An electron in a layer with a Coulomb-like wall potential, an electric field and a Robin wall: Temple and Lehmann bounds

In effective atomic units, H = −½ d²/dz² − 1/z − z acts in the 1D continuum region 0 < z < 2, with ψ = 0 at z = 0 and ∂ψ/∂z = −ψ at z = 2. The electric force is 1, towards the right wall. Enclose E, the lowest level.

Bounds, including intermediate ones, are rounded outwards (lower ones down, upper ones up). Gaps and percentages come from the printed numbers.

If E < ρ ≤ E₂, the second level, then (H − E)(H − ρ) ≥ 0. That gives Temple's E ≥ ⟨H⟩ − variance/(ρ − ⟨H⟩) whenever ⟨H⟩ < ρ. A polynomial with one node whose local energy Hψ/ψ is proved to exceed 0.69 shows that E₂ does too. Rounding down, take ρ = 0.6.

Put z = 2x and write ψ = f(x). On 0 < x < 1,
  Hf = [−x f″ − (4 + 16x²)f]/(8x).
The measure is dx, and f needs f(0) = 0 and f′(1) = −2f(1). The first three basis functions are
  f₁ = 4x − 3x²,  Hf₁ = −5/4 + (3/2)x − 8x² + 6x³
  f₂ = 5x² − 4x³,  Hf₂ = −5/4 + ½x + 2x² − 10x³ + 8x⁴
  f₃ = 6x³ − 5x⁴,  Hf₃ = −(9/2)x + (9/2)x² + (5/2)x³ − 12x⁴ + 10x⁵
i, j | ⟨fᵢ, fⱼ⟩ | ⟨fᵢ, Hfⱼ⟩ | ⟨Hfᵢ, Hfⱼ⟩
1, 1 | 17/15 | −71/40 | 4867/1680
1, 2 | 4/5 | −351/280 | 3497/1680
2, 2 | 13/21 | −237/280 | 7757/5040
1, 3 | 64/105 | −271/280 | 239/160
2, 3 | 1/2 | −229/360 | 11069/10080
3, 3 | 53/126 | −757/1680 | 25741/27720

Alone, f₁ has ⟨H⟩ = −213/136 ≈ −1.5662 and variance 0.1033. Subtracting 0.1033/2.166 ≈ 0.0477 gives E ≥ −1.6139.
The 2×2 secular equation 10864ε² + 9240ε − 12177 = 0 has roots −1.5661 and 0.71567 (rounded up), so E ≤ −1.5661. Lehmann's vector, which maximizes the Temple bound, is near
  f = 2f₁ − f₂ = 8x − 11x² + 4x³,
  Hf = −5/4 + (5/2)x − 18x² + 22x³ − 8x⁴,
with ⟨H⟩ = −2463/1640 ≈ −1.5018 and variance 0.2036. Subtracting 0.2036/2.102 ≈ 0.0969 gives E ≥ −1.5987.
The 3×3 secular equation 21696ε³ − 108936ε² − 134312ε + 142251 = 0 has roots −1.5717, 0.70899 and 5.8838 (rounded up), so E ≤ −1.5717. Lehmann's vector is near
  f = 5f₁ − 4f₂ + 2f₃ = 20x − 35x² + 28x³ − 10x⁴,
  Hf = −5/4 − (7/2)x − 39x² + 75x³ − 56x⁴ + 20x⁵,
with ⟨H⟩ = −47267/30520 ≈ −1.54872 and variance 0.06273. Subtracting 0.06273/2.149 ≈ 0.02919 gives E ≥ −1.5780.

More polynomials close the gap, which is given relative to Δ = E₂ − E ≈ 2.27:
functions | Ritz upper | Temple with Ritz's vector | Lehmann lower | gap/Δ | seconds
1 | −1.566 | −1.614 | −1.614 | 0.021 | 0.001
2 | −1.566 | −1.615 | −1.597 | 0.014 | 0.002
3 | −1.5717 | −1.5827 | −1.5778 | 0.0027 | 0.003
4 | −1.57252 | −1.57285 | −1.57270 | 7.9e-5 | 0.004
6 | −1.5725300 | −1.5725342 | −1.5725322 | 9.7e-7 | 0.008
8 | −1.5725301526 | −1.5725301583 | −1.5725301551 | 1.1e-9 | 0.01

At ρ = 0.6, raising the lower bound from −1.5778 to −1.5725301551 closes 86% of the 3-function gap.

The lowest level of H + gz is concave in g, with slope ⟨z⟩. Local-energy bounds put it above −1.560131 at g = 0.01, above −1.584948 at g = −0.01 and below −1.572530 at g = 0. The two chords give 1.2399 ≤ ⟨z⟩ ≤ 1.2418.